A spin-6 Bose gas with collision energies 7, 2, 0, 2, 1, 8, 6: bounds for all particle numbers

N bosons of spin f = 6 share one spatial mode, so each has 13 states. With n_F the number of pairs of total spin F = 0, 2, 4, 6, 8, 10, 12,
H = 7 n₀ + 2 n₂ + 2 n₆ + n₈ + 8 n₁₀ + 6 n₁₂.
Bound the ground-state energy E_N for every N, and the energy per pair e = lim 2E_N/N².

Bounds are rounded outwards (lower ones down, upper ones up), and the certificate's constant and x_F terms down. Gaps and percentages come from the printed numbers, and pair fractions are rounded to sum to 1.

The energy per pair is linear in the fractions x_F of pairs with each F, and any condensate bounds it from above. In one Zeeman state the x_F are squared Clebsch–Gordan coefficients, and the energies are about 6 for |6⟩, 6.957 for |5⟩, 4.812 for |4⟩, 4.457 for |3⟩, 3.850 for |2⟩, 3.921 for |1⟩ and 4.298 for |0⟩. The lowest has x = (0, 0, 490/2431, 504/3553, 36/247, 1320/7429, 2475/7429). Among all superpositions of two Zeeman states, the following have the two lowest interior minima. The state √p |6⟩ + √(1 − p) |−4⟩ has at most 6 p² + 4.8118 (1 − p)² + 2.2875 p(1 − p), which is at most 3.234 at p = 0.43. The state √p |6⟩ + √(1 − p) |−2⟩ has at most 6 p² + 3.8499 (1 − p)² + 3.9070 p(1 − p), which is at most 3.245 at p = 0.319. Varying all 13 amplitudes gives e ≤ 3.071, with x ≈ (0.001, 0.013, 0.135, 0.297, 0.190, 0.037, 0.327).

For k = 1, …, 12, the rank-k multipole's square, N + 2 Σ R_k(F) n_F with the 6j symbol R_k(F) = 13{6 6 F; 6 6 k}, isn't negative. So G_k = Σ R_k(F) x_F ≥ −1/(N − 1), which tends to 0. Minimizing over the x_F under such conditions bounds e from below. Start from e ≥ 0 at x₄ = 1, and each time impose the violated one that gains most. Only the closest runners-up are named, and bounds come from the unrounded minima.
1. G₁ = (−42 x₀ − 39 x₂ − 32 x₄ − 21 x₆ − 6 x₈ + 13 x₁₀ + 36 x₁₂)/42 is −16/21 there. Imposing G₁ ≥ 0 gives e ≥ 1.714, at x₈ = 6/7 and x₁₂ = 1/7. In its place, G₆ (which was −0.27) would give 0.839, G₉ (which was −0.35) would give 0.536 and G₄ (which was −0.37) would give 0.511.
2. G₆ = (14212 x₀ − 1938 x₂ − 3800 x₄ + 5253 x₆ − 4710 x₈ + 5797 x₁₀ + 484 x₁₂)/14212 is −0.279 there. Imposing G₆ ≥ 0 gives e ≥ 2.649, at x₆ ≈ 0.3357, x₈ ≈ 0.4015 and x₁₂ ≈ 0.2628. In its place, G₂ (which was −0.32) would give 2.155 and G₅ (which was −0.14) would give 2.084.
3. G₅ = (−5236 x₀ − 578 x₂ + 2320 x₄ − 903 x₆ − 930 x₈ + 1749 x₁₀ + 484 x₁₂)/5236 is −0.105 there. Imposing G₅ ≥ 0 gives e ≥ 2.806, at x₄ ≈ 0.139, x₆ ≈ 0.287, x₈ ≈ 0.242 and x₁₂ ≈ 0.332. In its place, G₂ (which was −0.074) would give 2.714.
4. G₇ = (−106590 x₀ + 36822 x₂ − 6935 x₄ − 8145 x₆ + 8145 x₈ + 29425 x₁₀ + 1089 x₁₂)/106590 is −0.0091 there. Imposing G₇ ≥ 0 gives e ≥ 2.859, at x₄ ≈ 0.130, x₆ ≈ 0.275, x₈ ≈ 0.261, x₁₀ ≈ 0.023 and x₁₂ ≈ 0.311.
All 12 now hold. As Σ x_F = 1,
7 x₀ + 2 x₂ + 2 x₆ + x₈ + 8 x₁₀ + 6 x₁₂ ≥ 2.8591 + 3.163 G₁ + 4.286 G₆ + 2.425 G₅ + 5.808 G₇ + 11.2509 x₀ + 0.9237 x₂,
so for every N, 2.8591 N(N − 1) − 15.682 N ≤ 2E_N ≤ 3.071 N(N − 1). This certificate is rounded.

Unrounded, the best condensate has, for k ≤ 8, G₁ ≈ 0, G₂ ≈ 0.12, G₃ ≈ 0.28, G₄ ≈ 0.010, G₅ ≈ 0.015, G₆ ≈ 0.036, G₇ ≈ 0.00035, G₈ ≈ 0.020. With its energy rounded up to 3.071, the excess of 0.2119 over 2.8591 comes from the certificate's terms (multiplier times value in the unrounded state), led by 4.286·0.0356 for G₆ (72%), 2.425·0.0151 for G₅ (17%), 0.9237·0.0131 for x₂ (6%) and 11.2509·0.000725 for x₀ (4%).

Any q of the bosons have at least the q-particle ground energy, so that energy per pair also bounds e. It can be taken for the plain H, or after subtracting the best multiples of the G_k.
q | levels | e ≥, plain | e ≥, with G_k | gap | time
2 | 7 | 0.000 | 2.859 | 20% | 1 ms
3 | 25 | 0.843 | 2.859 | 20% | 0.1 s
4 | 86 | 1.323 | 2.859 | 20% | 0.4 s
6 | 676 | 2.172 | 2.882 | 17% | 3 s
Gaps are shares of 54/13 − 3.071, the gain over the mean pair energy. So 2.882 ≤ e ≤ 3.071, with the lower bound from the row q = 6, whose own certificate isn't printed. With the energy capped at that upper bound, the linear program proves that the optimal condensate has x₀ ≤ 0.019 and a spin per boson, √(42 G₁), of at most 1.68.

At finite N, the bounds on E_N are:
N | ≥ (same certificate) | ≥ (linear program at this N) | ≤ (diagonalization) | ≤ (condensate)
4 | −14.3 | 4.1 | 8.0 | 18.5
5 | −10.7 | 10.8 | 19.5 | 30.8
6 | −4.2 | 21.1 | 32.6 | 46.1
8 | 17.3 | 49.8 | 68.7 | 86.0
9 | 32.3 | 68.3 | 91.0 | 110.6